Weighted clusters for a compass-type model on an eight-coordinated tetragonal net, K = (−0.8, −1)

Spins 1/2 with Pauli matrices σ = (X, Y, Z) sit on an infinite eight-coordinated tetragonal net. Its 3D cell has four sites (A1 to A4), and A1(1,0,0) is A1 shifted by (1,0,0) cells. Each cell's 16 bonds form two symmetry classes:
class 1, K₁ = −0.8: x-bonds A1–A1(1,0,0), A2–A2(0,1,0), A3–A3(0,1,0), A4–A4(1,0,0); y-bonds A1–A1(0,1,0), A2–A2(1,0,0), A3–A3(1,0,0), A4–A4(0,1,0) (making sheets)
class 2, K₂ = −1: z-bonds A1–A2, A1–A2(1,0,1), A1–A3, A1–A3(0,1,1), A2–A4, A2–A4(0,1,−1), A3–A4, A3–A4(1,0,−1) (making separate nets)
H = Σ K σᵞᵢσᵞⱼ counts each bond once. Here γ is the bond's own axis. Bound the ground-state energy per site, e.

Bounds are rounded outwards (lower ones down, upper ones up), and a tiny safety margin can shift even round values. Gaps and percentages come from the printed numbers.

Let k₁, k₂ be the means of ⟨σᵞσᵞ⟩ over each class. Then e = −1.6 k₁ − 2k₂. A symmetry that permutes the bonds' axes permutes X, Y and Z with them, by a rotation that includes time reversal if the permutation is odd. A site's half of its bonds splits by axis into anticommuting sums, with norms (0.8, 0.8, 2) at A1. Their squares add, so e ≥ −√(0.8² + 0.8² + 2²) ≥ −2.2979.

Any state bounds e from above. These repeat a unit along the given cell vectors, perhaps with commuting or disjoint gates on top, so that interval arithmetic can evaluate them on the infinite lattice.
optimized unit | repeated by | e ≤
four unentangled spins | (1,0,0) (0,1,0) (0,0,1) | −2 + 10⁻⁶
four spins with 16 commuting gates exp(−iθSᶻSᶻ), one a bond, in local axes | (1,0,0) (0,1,0) (0,0,1) | −2.0788
one 16-site cluster | (2,0,0) (1,1,−1) (0,2,0) | −2.0400
one 16-site cluster joined by four 4-site gates | (2,0,0) (1,1,−1) (0,2,0) | −2.0400

For Anderson's cluster bound, spread one cell's total couplings, −6.4 for k₁ and −8 for k₂, over the matching terms in a cluster, to make an operator W. Averaged over its symmetry copies, ⟨W⟩ = 4e in the ground state, so e ≥ λ/4 for its lowest eigenvalue λ. The weights can be tuned, and other terms added with weights that cancel over equivalent places, since neither changes that average. These are five of 38 clusters tried with tuned weights, each the best trade-off of bound and simplicity in its size range, except IV, picked as a weaker contrast:
I, a square with two of its 24 neighbours: A1, A2, A2(1,0,0), A1(1,0,0), A1(0,−1,0), A2(1,−1,0)
II, a class-1 square with four of its 24 neighbours: A1, A1(1,0,0), A1(1,1,0), A1(0,1,0), A2(1,0,0), A3(1,1,1), A2(1,1,0), A3(0,1,1)
III, a class-2 square with six of its 24 neighbours: A1, A2, A4, A3, A1(−1,0,0), A3(−1,0,0), A2(−1,0,0), A4(−1,0,0), A1(0,−1,0), A2(0,−1,0)
IV, A1 with its eight neighbours and two further sites: A1, A2, A3, A2(1,0,1), A3(0,1,1), A4, A4(1,1,0), A1(1,0,0), A1(−1,0,0), A1(0,1,0), A1(0,−1,0)
V, A1 with its eight neighbours and four further sites: A1, A2, A3, A2(1,0,1), A3(0,1,1), A1(1,0,0), A1(−1,0,0), A1(0,1,0), A1(0,−1,0), A2(1,0,0), A2(0,0,1), A3(0,1,0), A3(0,0,1)

The table has certified lower bounds on e, with the number of free weights in brackets. The gap is from a row's best bound to the best trial state's energy, relative to that energy's magnitude, 2.0788.
cluster | sites | bonds by class | equal weights | tuned weights | added pair terms | added four-site terms | gap | seconds
I | 6 | 4+2 | −2.2979 | −2.2979 (1) | −2.2979 (7) | none free | 11% | 0.2
II | 8 | 6+4 | −2.2874 | −2.2345 (3) | −2.2345 (23) | not run | 7.5% | 0.3
III | 10 | 6+9 | −2.2849 | −2.1772 (13) | −2.1772 (103) | not run | 4.7% | 10
IV | 11 | 4+8 | −2.5100 | −2.2979 (1) | −2.1193 (14) | not run | 1.9% | 3
V | 13 | 8+8 | −2.2289 | −2.1582 (2) | −2.1582 (26) | not run | 3.8% | 16
On IV, tuned weights close 49% of the gap from −2.5100 and added pair terms 41%.

Number the sites of V from 1 to 13. Each row's terms share its weight evenly.
for | terms | equal weight | mean in a ground state of that W | tuned weight
k₁ | 1–6, 1–7, 1–8, 1–9 | −3.2 | 0.190 | −4.8
k₁ | 2–10, 3–12, 4–11, 5–13 | −3.2 | 0.399 | −1.6
k₂ | 1–2, 1–3, 1–4, 1–5 | −4 | 0.857 | −6.8
k₂ | 6–10, 7–11, 8–12, 9–13 | −4 | 0.901 | −1.2
Equal weights let k₁ be 0.190 on 1–6 but 0.399 on the equivalent 2–10. Tuning gives these two terms the weights −1.2 and −0.40, and both means become 0.218 in a mixture of the tuned W's lowest states. With these rounded weights, interval Cholesky factorization proves W ≥ −8.6329, so e ≥ −2.1583. The table's −2.1582 comes from a separate certificate, with the weights tuned to seven decimals.

The best lower bound is the table's entry for IV with added pair terms, whose certificate isn't printed. So −2.1193 ≤ e ≤ −2.0788, which is 0.0788 to 0.1193 below the unentangled state's −2.
uncertified mean | optimum of cluster IV | best trial state | difference × coefficient in e
k₁ | 0.2153 | 0.0971 | 0.1891
k₂ | 0.8874 | 0.9618 | −0.1488
The last column adds up to 0.0403, which differs from cluster IV's gap of 0.0405 owing to rounding.

Retuning cluster III, without added terms, at other values of K₁ gives these bounds, beside its uncertified means:
K₁ | e ≥ | k₁ | k₂
−1.4 | −2.6001 | 0.46 | 0.66
−1.2 | −2.4300 | 0.39 | 0.75
−1 | −2.2883 | 0.32 | 0.83
−0.6 | −2.0958 | 0.17 | 0.95
−0.4 | −2.0412 | 0.11 | 0.98
0 | −2.0001 | 0.00 | 1.00
Used as a trial state at another K₁, the original ground state has energy e + (2k₁)(K₁ + 0.8), which can't be below that row's bound. Since e ≤ −2.0788, K₁ = 0 gives k₁ ≥ (−2.0001 + 2.0788)/1.6 ≥ 0.049 and K₁ = −1.4 gives k₁ ≤ (−2.6001 + 2.0788)/(−1.2) ≤ 0.435.